From DQG towards DQG+T1+T2, one inequality at a time: the ketenyl radical (HCCO), (7e, 6o)

The model geometry is linear, with these bond lengths in Å: C1–C2 1.27; C2–O 1.18; C1–H 1.07. H is the Coulomb Hamiltonian of 7 electrons in the 6 natural orbitals of a ²B₂ CASSCF/cc-pVDZ solution, with 7 inner orbitals (7 a₁) kept full. This finite model is defined by its integrals in double precision, and its lower bounds say nothing about the continuum.

Orbitals (C2v labels; main atomic weights):
1 (b₁): π(C1–C2, C2–O); O 2p 46%, C2 2p 41%
2 (b₁): mixed π; C1 2p 53%, O 2p 40%
3 (b₂): π(C2–O); O 2p 56%, C2 2p 37%
4 (b₂): mixed π; C1 2p 65%, O 2p 25%
5 (b₁): π*(C1–C2, C2–O); C2 2p 53%, C1 2p 32%
6 (b₂): π*(C1–C2, C2–O); C2 2p 51%, C1 2p 26%

The determinant Φ with occupations |222100⟩ and unpaired spins up lies at −151.0798 hartree. E is H's lowest doublet eigenvalue, in millihartree (mEh) from there, and −E will be called the correlation energy. Starting from the DQG lower bound, how much does each short violated inequality of type T1 or T2 buy?

Energy bounds are rounded outwards (lower ones down, upper ones up). The gaps and percentages that follow come from the printed numbers.

⟨H⟩ is linear in the one- and two-electron density matrices (the moments), so its minimum under conditions that every state obeys is a lower bound, here certified in interval arithmetic. The minimizing moments are called the optimum. With annihilators a, occupations n = a†a and their total N, ⟨B†B⟩ ≥ 0 for any linear combination B of monomials aa (D), a†a† (Q) or a†a (G). For aaa (T1) or a†aa (T2), the three-electron terms cancel in ⟨B†B + BB†⟩ ≥ 0. With S_z = S = 1/2, the sum rules are ⟨X(N↑ − 4)⟩ = ⟨X(N↓ − 3)⟩ = ⟨XS₊⟩ = 0 for X = 1 or a†a.

Full CI (105 ²B₂ functions) gives a state Ψ with the leading weights |222100⟩ 0.929, |221101⟩ 0.011, |202120⟩ 0.011, |212011⟩ 0.0092, |211210⟩ 0.0085, |121111⟩ 0.0080 and occupations 1.980, 1.954, 1.943, 1.005, 0.065, 0.053. Another doublet lies only about 4.7 mEh higher, so an optimum may resemble a mixture of states more than Ψ. Ψ proves E ≤ −87.340 and is numerically exact, so a lower bound's gap to that is its own slack. DQG gives E ≥ −100.78, a gap of 15% of the correlation energy, and DQG+T1+T2 gives E ≥ −87.794 (0.52%, in 2.0 s). Each step below finds a few monomials that expose a violation in the last optimum, imposes the condition on all their combinations (a small block of its matrix), and minimizes again. Progress is given as a share of the way from DQG to DQG+T1+T2. Moments are uncertified, and those of the DQG optimum include the occupations 1.948, 1.576, 1.948, 1.377, 0.076, 0.075.

Step 1. The optimum violates T1 on orbitals 1 [π(C1–C2, C2–O)], 2 [mixed π] and 5 [π*(C1–C2, C2–O)]. For B = a₅↓a₂↓a₁↓ (braces are anticommutators), {B†, B} = n₁↓n₂↓n₅↓ + (1−n₁↓)(1−n₂↓)(1−n₅↓) = 1 − n₁↓ − n₂↓ − n₅↓ + n₁↓n₂↓ + n₁↓n₅↓ + n₂↓n₅↓ has the rounded mean 0.000 in Ψ, but −0.015 in that optimum. Then E ≥ −99.52, up by 1.26, and 9.7% of the way.

Step 2. The optimum violates T1 on orbitals 3 [π(C2–O)], 4 [mixed π] and 6 [π*(C1–C2, C2–O)]. Take B₁ = a₆↑a₄↓a₃↑ and B₂ = a₆↑a₄↓a₄↑.
rounded mean of | Ψ | after step 1
{B₁†, B₁} = n₃↑n₄↓n₆↑ + (1−n₃↑)(1−n₄↓)(1−n₆↑) = 1 − n₃↑ − n₄↓ − n₆↑ + n₃↑n₄↓ + n₃↑n₆↑ + n₄↓n₆↑ | 0.009 | 0.002
{B₂†, B₂} = n₄↑n₄↓n₆↑ + (1−n₄↑)(1−n₄↓)(1−n₆↑) | 0.005 | −0.002
{B₁†, B₂} = [n₄↓n₆↑ − (1−n₄↓)(1−n₆↑)]a†₃↑a₄↑ = −(1 − n₄↓ − n₆↑)a†₃↑a₄↑ | −0.006 | −0.006
The last column's −0.002 for B₂ is already impossible, and the cross term makes it worse. For B = B₁ + B₂, ⟨B†B + BB†⟩ = 0.002 − 0.002 − 2×0.006 = −0.012, against 0.002 in Ψ. Then E ≥ −99.40, up by 0.12, and 11% of the way.

Step 3. The optimum violates T2 on orbitals 2 [mixed π], 3 [π(C2–O)], 4 [mixed π] and 5, 6 [π*(C1–C2, C2–O)]. Take B₁ = a†₂↑a₆↓a₃↓ and B₂ = a†₅↑a₆↓a₄↓.
rounded mean of | Ψ | after step 2
{B₁†, B₁} = (1−n₂↑)n₃↓n₆↓ + n₂↑(1−n₃↓)(1−n₆↓) = n₂↑ − n₂↑n₃↓ − n₂↑n₆↓ + n₃↓n₆↓ | 0.0182 | 0.0099
{B₂†, B₂} = n₄↓(1−n₅↑)n₆↓ + (1−n₄↓)n₅↑(1−n₆↓) | 0.0210 | 0.0001
{B₁†, B₂} = [n₆↓ + (1−n₆↓)]a†₃↓a†₅↑a₄↓a₂↑ = a†₃↓a†₅↑a₄↓a₂↑ | 0.0119 | 0.0083
In the last column the cross term's size exceeds the Cauchy–Schwarz limit √(0.0099×0.0001) = 0.0010. For B = B₁ − B₂, ⟨B†B + BB†⟩ = 0.0099 + 0.0001 − 2×0.0083 = −0.0066, against 0.0154 in Ψ. Then E ≥ −99.36, up by 0.04, and 11% of the way.

Step 4. The optimum violates T1 on orbitals 2 [mixed π], 3 [π(C2–O)], 4 [mixed π] and 5, 6 [π*(C1–C2, C2–O)]. Take B₁ = a₅↓a₄↓a₃↓ and B₂ = a₆↓a₃↓a₂↓.
rounded mean of | Ψ | after step 3
{B₁†, B₁} = n₃↓n₄↓n₅↓ + (1−n₃↓)(1−n₄↓)(1−n₅↓) = 1 − n₃↓ − n₄↓ − n₅↓ + n₃↓n₄↓ + n₃↓n₅↓ + n₄↓n₅↓ | 0.013 | 0.022
{B₂†, B₂} = n₂↓n₃↓n₆↓ + (1−n₂↓)(1−n₃↓)(1−n₆↓) | 0.005 | 0.002
{B₁†, B₂} = −[n₃↓ + (1−n₃↓)]a†₄↓a†₅↓a₆↓a₂↓ = −a†₄↓a†₅↓a₆↓a₂↓ | 0.006 | 0.013
In the last column the cross term's size exceeds the Cauchy–Schwarz limit √(0.022×0.002) = 0.007. For B = B₁ − 2B₂, ⟨B†B + BB†⟩ = 0.022 + 4×0.002 − 4×0.013 = −0.022, against 0.009 in Ψ. Then E ≥ −99.29, up by 0.07, and 11% of the way.

Step 5. The optimum violates T1 on orbitals 1 [π(C1–C2, C2–O)], 2 [mixed π] and 5 [π*(C1–C2, C2–O)]. Take B₁ = a₅↑a₂↓a₁↑ and B₂ = a₅↓a₂↑a₁↑.
rounded mean of | Ψ | after step 4
{B₁†, B₁} = n₁↑n₂↓n₅↑ + (1−n₁↑)(1−n₂↓)(1−n₅↑) = 1 − n₁↑ − n₂↓ − n₅↑ + n₁↑n₂↓ + n₁↑n₅↑ + n₂↓n₅↑ | 0.0107 | 0.0058
{B₂†, B₂} = n₁↑n₂↑n₅↓ + (1−n₁↑)(1−n₂↑)(1−n₅↓) | 0.0147 | 0.0057
{B₁†, B₂} = [n₁↑ + (1−n₁↑)]a†₂↓a†₅↑a₅↓a₂↑ = a†₂↓a†₅↑a₅↓a₂↑ | −0.0093 | −0.0092
In the last column the cross term's size exceeds the Cauchy–Schwarz limit √(0.0058×0.0057) = 0.0057. For B = B₁ + B₂, ⟨B†B + BB†⟩ = 0.0058 + 0.0057 − 2×0.0092 = −0.0069, against 0.0068 in Ψ. Then E ≥ −99.16, up by 0.13, and 12% of the way.

Step 6. The optimum violates T1 on orbitals 1 [π(C1–C2, C2–O)], 3 [π(C2–O)], 4 [mixed π] and 5, 6 [π*(C1–C2, C2–O)]. Take B₁ = a₅↓a₄↓a₃↓ and B₂ = a₆↓a₄↓a₁↓.
rounded mean of | Ψ | after step 5
{B₁†, B₁} = n₃↓n₄↓n₅↓ + (1−n₃↓)(1−n₄↓)(1−n₅↓) = 1 − n₃↓ − n₄↓ − n₅↓ + n₃↓n₄↓ + n₃↓n₅↓ + n₄↓n₅↓ | 0.0132 | 0.0237
{B₂†, B₂} = n₁↓n₄↓n₆↓ + (1−n₁↓)(1−n₄↓)(1−n₆↓) | 0.0061 | 0.0009
{B₁†, B₂} = [n₄↓ + (1−n₄↓)]a†₃↓a†₅↓a₆↓a₁↓ = a†₃↓a†₅↓a₆↓a₁↓ | −0.0071 | −0.0112
In the last column the cross term's size exceeds the Cauchy–Schwarz limit √(0.0237×0.0009) = 0.0046. For B = B₁ + 2B₂, ⟨B†B + BB†⟩ = 0.0237 + 4×0.0009 − 4×0.0112 = −0.0175, against 0.0092 in Ψ. Then E ≥ −99.08, up by 0.08, and 13% of the way.

Step 7. The optimum violates T1 on orbitals 1 [π(C1–C2, C2–O)], 2 [mixed π], 3 [π(C2–O)], 4 [mixed π] and 5, 6 [π*(C1–C2, C2–O)]. Take B₁ = a₅↓a₄↓a₃↓, B₂ = a₆↓a₃↓a₂↓ and B₃ = a₆↓a₄↓a₁↓.
rounded mean of | Ψ | after step 6
{B₁†, B₁} = n₃↓n₄↓n₅↓ + (1−n₃↓)(1−n₄↓)(1−n₅↓) = 1 − n₃↓ − n₄↓ − n₅↓ + n₃↓n₄↓ + n₃↓n₅↓ + n₄↓n₅↓ | 0.013 | 0.023
{B₂†, B₂} = n₂↓n₃↓n₆↓ + (1−n₂↓)(1−n₃↓)(1−n₆↓) | 0.005 | 0.007
{B₃†, B₃} = n₁↓n₄↓n₆↓ + (1−n₁↓)(1−n₄↓)(1−n₆↓) | 0.006 | 0.005
{B₁†, B₂} = −[n₃↓ + (1−n₃↓)]a†₄↓a†₅↓a₆↓a₂↓ = −a†₄↓a†₅↓a₆↓a₂↓ | 0.006 | 0.012
{B₁†, B₃} = [n₄↓ + (1−n₄↓)]a†₃↓a†₅↓a₆↓a₁↓ = a†₃↓a†₅↓a₆↓a₁↓ | −0.007 | −0.011
{B₂†, B₃} = [n₆↓ + (1−n₆↓)]a†₂↓a†₃↓a₄↓a₁↓ = a†₂↓a†₃↓a₄↓a₁↓ | −0.002 | 0.005
For B = B₁ − B₂ + B₃, the last column gives ⟨B†B + BB†⟩ = 0.023 + 0.007 + 0.005 − 2×0.012 − 2×0.011 − 2×0.005 = −0.021, against 0.002 in Ψ. Then E ≥ −98.58, up by 0.50, and 17% of the way.

Step 8. The optimum violates T1 on orbitals 1 [π(C1–C2, C2–O)], 2 [mixed π] and 5 [π*(C1–C2, C2–O)]. Take B₁ = a₂↓a₂↑a₁↓, B₂ = a₅↓a₅↑a₂↓ and B₃ = a₅↓a₅↑a₁↓.
rounded mean of | Ψ | after step 7
{B₁†, B₁} = n₁↓n₂↑n₂↓ + (1−n₁↓)(1−n₂↑)(1−n₂↓) = 1 − n₁↓ − n₂↑ − n₂↓ + n₁↓n₂↑ + n₁↓n₂↓ + n₂↑n₂↓ | 0.957 | 0.645
{B₂†, B₂} = n₂↓n₅↑n₅↓ + (1−n₂↓)(1−n₅↑)(1−n₅↓) | 0.005 | 0.300
{B₃†, B₃} = n₁↓n₅↑n₅↓ + (1−n₁↓)(1−n₅↑)(1−n₅↓) | 0.013 | 0.013
{B₁†, B₂} = [n₂↓ + (1−n₂↓)]a†₁↓a†₂↑a₅↓a₅↑ = a†₁↓a†₂↑a₅↓a₅↑ | −0.015 | −0.017
{B₁†, B₃} = [n₁↓ + (1−n₁↓)]a†₂↑a†₂↓a₅↓a₅↑ = a†₂↑a†₂↓a₅↓a₅↑ | −0.104 | −0.089
{B₂†, B₃} = [n₅↑n₅↓ − (1−n₅↑)(1−n₅↓)]a†₂↓a₁↓ = −(1 − n₅↑ − n₅↓)a†₂↓a₁↓ | 0.003 | −0.040
For B = B₁ + B₂ + 6B₃, the last column gives ⟨B†B + BB†⟩ = 0.645 + 0.300 + 36×0.013 − 2×0.017 − 12×0.089 − 12×0.040 = −0.169, against 0.188 in Ψ. Then E ≥ −98.47, up by 0.11, and 18% of the way.

Some later steps, taken in the same way:
step | type | the block's lowest eigenvalue | E ≥ | of the way | gap over −E
10 | T1 | −0.0027 | −98.39 | 18% | 13%
15 | T2 | −0.0022 | −98.21 | 20% | 12%
20 | T1 | −0.00093 | −98.07 | 21% | 12%
30 | T2 | −0.0017 | −97.88 | 22% | 12%
40 | T1 | −0.00054 | −97.64 | 24% | 12%

At step 10, withdrawing the block of step 1, 2, 3, 4, 5, 6, 7 or 8 would cost 1.14, under 0.01, under 0.01, under 0.01, 0.10, under 0.01, 0.58 or 0.07 mEh. After step 40, the whole matrices still have an eigenvalue of −0.0099 in T1 and −0.014 in T2.